Width of the first band of the optical superlattice 8 cos 4x + 10 cos 6x + 15 cos 8x

An atom on the infinite line has H = −d²/dx² + V with V = 8 cos 4x + 10 cos 6x + 15 cos 8x, of period π, in recoil units. Bound the width of band 1, counting the lowest as 1.

Bounds are rounded outwards (lower ones down, upper ones up). Percentages, and bounds on the width for this V, come from the printed numbers.

V is even, so by Floquet theory gap n lies between the levels aₙ and bₙ that grow out of cos nx and sin nx. Band 1 runs from a₀ to min(a₁, b₁), and bounding all three as below shows that these are a₀ and a₁. Subdividing the period proves V ≥ v = −24.4, against −33 from the amplitudes alone.

a₀ is the lowest level among 1, cos 2x, cos 4x, …, where
V × 1 = 8 cos 4x + 10 cos 6x + 15 cos 8x
V cos 2x = 4 cos 2x + 5 cos 4x + 11.5 cos 6x + 5 cos 8x + 7.5 cos 10x
V cos 4x = 4 + 5 cos 2x + 7.5 cos 4x + 4 cos 8x + 5 cos 10x + 7.5 cos 12x
V cos 6x = 5 + 11.5 cos 2x + 4 cos 10x + 5 cos 12x + 7.5 cos 14x
V cos 8x = 7.5 + 5 cos 2x + 4 cos 4x + 4 cos 12x + 5 cos 14x + 7.5 cos 16x
Twice the mean of f(H − E)g, for f and g up to cos 8x, is the matrix

  [−2E, 0, 8, 10, 15]
  [0, 8 − E, 5, 11.5, 5]
  [8, 5, 23.5 − E, 0, 4]
  [10, 11.5, 0, 36 − E, 0]
  [15, 5, 4, 0, 64 − E]

At E = −5.18 its pivots in Gaussian elimination (exact in sign) are 10.4, 13.2, 20.6, 14.4 and −0.127. As one is negative, min–max gives a₀ < −5.18. On the omitted waves H − E ≥ q² + v − E, where q ≥ 10 is the wave number. So the Schur complement is at least the matrix minus Σ uuᵀ/(q² + v − E), with u each wave's column of couplings. For the lower bound take E = −5.33:

omitted | u | denominator
cos 10x | (0, 7.5, 5, 4, 0) | 100 − 24.4 + 5.33 = 80.93
cos 12x | (0, 0, 7.5, 5, 4) | 144 − 24.4 + 5.33 = 124.93
cos 14x | (0, 0, 0, 7.5, 5) | 196 − 24.4 + 5.33 = 176.93
cos 16x | (0, 0, 0, 0, 7.5) | 256 − 24.4 + 5.33 = 236.93

The entries that change are
(2, 2): 13.33 − 56.25/80.93 ≈ 12.63495
(2, 3): 5 − 37.5/80.93 ≈ 4.53664
(2, 4): 11.5 − 30/80.93 ≈ 11.12931
(3, 3): 28.83 − 25/80.93 − 56.25/124.93 ≈ 28.07084
(3, 4): 0 − 20/80.93 − 37.5/124.93 ≈ −0.54730
(3, 5): 4 − 30/124.93 ≈ 3.75987
(4, 4): 41.33 − 16/80.93 − 25/124.93 − 56.25/176.93 ≈ 40.61426
(4, 5): 0 − 20/124.93 − 37.5/176.93 ≈ −0.37204
(5, 5): 69.33 − 16/124.93 − 25/176.93 − 56.25/236.93 ≈ 68.82322

The pivots become 10.7, 12.6, 20.4, 14.3 and 0.215. As none is negative, a₀ ≥ −5.33.

a₁ is the lowest level among cos x, cos 3x, cos 5x, …, where
V cos x = 4 cos 3x + 9 cos 5x + 12.5 cos 7x + 7.5 cos 9x
V cos 3x = 4 cos x + 5 cos 3x + 7.5 cos 5x + 4 cos 7x + 5 cos 9x + 7.5 cos 11x
V cos 5x = 9 cos x + 7.5 cos 3x + 4 cos 9x + 5 cos 11x + 7.5 cos 13x
V cos 7x = 12.5 cos x + 4 cos 3x + 4 cos 11x + 5 cos 13x + 7.5 cos 15x
V cos 9x = 7.5 cos x + 5 cos 3x + 4 cos 5x + 4 cos 13x + 5 cos 15x + 7.5 cos 17x
Up to cos 9x the matrix is

  [1 − E, 4, 9, 12.5, 7.5]
  [4, 14 − E, 7.5, 4, 5]
  [9, 7.5, 25 − E, 0, 4]
  [12.5, 4, 0, 49 − E, 0]
  [7.5, 5, 4, 0, 81 − E]

At E = −5.06 its pivots are 6.06, 16.4, 16.5, 7.24 and −1.25. As one is negative, a₁ < −5.06. For the lower bound take E = −5.22:

omitted | u | denominator
cos 11x | (0, 7.5, 5, 4, 0) | 121 − 24.4 + 5.22 = 101.82
cos 13x | (0, 0, 7.5, 5, 4) | 169 − 24.4 + 5.22 = 149.82
cos 15x | (0, 0, 0, 7.5, 5) | 225 − 24.4 + 5.22 = 205.82
cos 17x | (0, 0, 0, 0, 7.5) | 289 − 24.4 + 5.22 = 269.82

The entries that change are
(2, 2): 19.22 − 56.25/101.82 ≈ 18.66755
(2, 3): 7.5 − 37.5/101.82 ≈ 7.13170
(2, 4): 4 − 30/101.82 ≈ 3.70536
(3, 3): 30.22 − 25/101.82 − 56.25/149.82 ≈ 29.59902
(3, 4): 0 − 20/101.82 − 37.5/149.82 ≈ −0.44673
(3, 5): 4 − 30/149.82 ≈ 3.79976
(4, 4): 54.22 − 16/101.82 − 25/149.82 − 56.25/205.82 ≈ 53.62270
(4, 5): 0 − 20/149.82 − 37.5/205.82 ≈ −0.31569
(5, 5): 86.22 − 16/149.82 − 25/205.82 − 56.25/269.82 ≈ 85.78327

The pivots become 6.22, 16.1, 16.5, 7.28 and 0.142. As none is negative, a₁ ≥ −5.22.

So −0.04 ≤ a₁ − a₀ ≤ 0.27, which gives no useful lower bound on the width. With other numbers of waves in each sector:

waves | a₀ | a₁ | uncertainty/width | time
1 | [−21, 1] | [−18, 2] | 3.8×10⁴% | 2 ms
2 | [−15, 1] | [−12, 0] | 2.5×10⁴% | 2 ms
3 | [−9.1, −1.4] | [−7.2, −2.1] | 1.2×10⁴% | 2 ms
4 | [−6.1, −3.7] | [−5.36, −4.67] | 2802% | 2 ms
5 | [−5.33, −5.18] | [−5.22, −5.06] | 281% | 2 ms
6 | [−5.33, −5.18] | [−5.206, −5.112] | 221% | 2 ms
7 | [−5.309, −5.264] | [−5.196, −5.177] | 58% | 2 ms
8 | [−5.3041, −5.2992] | [−5.19340, −5.19266] | 5.1% | 2 ms
9 | [−5.30366, −5.30340] | [−5.19337, −5.19305] | 0.53% | 3 ms
10 | [−5.30366, −5.30345] | [−5.193352, −5.193256] | 0.28% | 4 ms
11 | [−5.303645, −5.303613] | [−5.1933473, −5.1933389] | 0.037% | 3 ms
12 | [−5.3036432, −5.3036418] | [−5.19334691, −5.19334676] | 0.0014% | 3 ms
13 | [−5.30364315, −5.30364302] | [−5.19334691, −5.19334678] | 0.00024% | 5 ms

The width therefore lies in [0.11029611, 0.11029637], about 11% of the free value 1 − 0.

A band's Wannier function is centred on x = 0 if its two edges have the same parity, and on π/2 otherwise (Kohn, Zak). Certified with up to 24 waves, and rounded outwards:

band | bottom | top | centre
1 | a₀ ≥ −5.31 | a₁ ≤ −5.19 | 0
2 | b₁ ≥ −4.21 | b₂ ≤ −4.03 | 0
3 | a₂ ≥ 4.26 | b₃ ≤ 4.66 | π/2

Changing one amplitude:

amplitude of cos 8x | width of band 1
−15 | [0.256, 0.257]
0 | [0.244, 0.245]
7.5 | [0.179, 0.180]
15 | [0.110, 0.111]
30 | [0.0303, 0.0304]
45 | [0.00725, 0.00726]